Hydrogen in a spherical cavity with a harmonic potential and a Neumann wall: Temple and Lehmann bounds

In atomic units, H = −½∇² − 1/r + ½r² acts in the 3D continuum region r < 1, with ∂ψ/∂r = 0 at r = 1. Enclose E, the lowest level with ℓ = 0. Levels are counted within that sector.

Bounds, including intermediate ones, are rounded outwards (lower ones down, upper ones up). Gaps and percentages come from the printed numbers.

If E < ρ ≤ E₂, the second level, then (H − E)(H − ρ) ≥ 0. That gives Temple's E ≥ ⟨H⟩ − variance/(ρ − ⟨H⟩) whenever ⟨H⟩ < ρ. A polynomial with one node whose local energy Hψ/ψ is proved to exceed 7.32 shows that E₂ does too. Rounding down, take ρ = 7.3.

Put r = x and write the radial function as f(x). On 0 < x < 1,
  Hf = [−x f″ − 2f′ − (2 − x³)f]/(2x).
The measure is x² dx, and f needs f′(1) = 0. The first three basis functions are
  f₁ = 1,  Hf₁ = −1/x + ½x²
  f₂ = 2x − x²,  Hf₂ = −2/x + 1 + x + x³ − ½x⁴
  f₃ = 3x² − 2x³,  Hf₃ = −9 + 9x + 2x² + (3/2)x⁴ − x⁵
i, j | ⟨fᵢ, fⱼ⟩ | ⟨fᵢ, Hfⱼ⟩ | ⟨Hfᵢ, Hfⱼ⟩
1, 1 | 1/3 | −2/5 | 11/14
1, 2 | 3/10 | −9/28 | 733/720
2, 2 | 29/105 | −263/1260 | 44861/27720
1, 3 | 4/15 | −73/280 | 193/210
2, 3 | 1/4 | −67/504 | 42197/27720
3, 3 | 29/126 | −5/154 | 256747/120120

Alone, f₁ has ⟨H⟩ = −6/5 ≈ −1.200 and variance 0.9171. Subtracting 0.9171/8.5 ≈ 0.108 gives E ≥ −1.308.
The 2×2 secular equation 1092ε² − 6776ε − 10491 = 0 has roots −1.2829 and 7.4882 (rounded up), so E ≤ −1.2829. Lehmann's vector, which maximizes the Temple bound, is near
  f = 2f₁ − f₂ = 2 − 2x + x²,
  Hf = −1 − x + x² − x³ + ½x⁴,
with ⟨H⟩ = −659/516 ≈ −1.277132 and variance 0.05137. Subtracting 0.05137/8.577 ≈ 0.005989 gives E ≥ −1.28313.
The 3×3 secular equation ε³ − 35.0923ε² + 167.134ε + 274.327 ≈ 0 has roots −1.2830, 7.3717 and 29.004 (rounded up), so E ≤ −1.2830. Lehmann's vector is near
  f = 230f₁ − 114f₂ + f₃ = 230 − 228x + 117x² − 2x³,
  Hf = −2/x − 123 − 105x + 117x² − 114x³ + (117/2)x⁴ − x⁵,
with ⟨H⟩ ≈ −1.278946 and variance 0.03573. Subtracting 0.03573/8.579 ≈ 0.004165 gives E ≥ −1.28312.

More polynomials close the gap, which is given relative to Δ = E₂ − E ≈ 8.61:
functions | Ritz upper | Temple with Ritz's vector | Lehmann lower | gap/Δ | seconds
1 | −1.19 | −1.31 | −1.31 | 0.014 | 0.001
2 | −1.28298 | −1.28404 | −1.28312 | 1.6e-5 | 0.002
3 | −1.283063 | −1.283408 | −1.283110 | 5.5e-6 | 0.003
4 | −1.28309123 | −1.28309162 | −1.28309142 | 2.2e-8 | 0.005

At ρ = 7.3, raising the lower bound from −1.283110 to −1.28309142 closes 40% of the 3-function gap.

Local-energy bounds on the same level as the outer wall moves:
outer wall's r | lower | upper
0.7 | −2.0599 | −2.0598
0.9 | −1.4988 | −1.4987
1 | −1.2831 | −1.2830
1.3 | −0.7702 | −0.7701
Enlarging the cavity from 0.7 to 0.9 raises the level, which couldn't happen with ψ = 0 on that wall.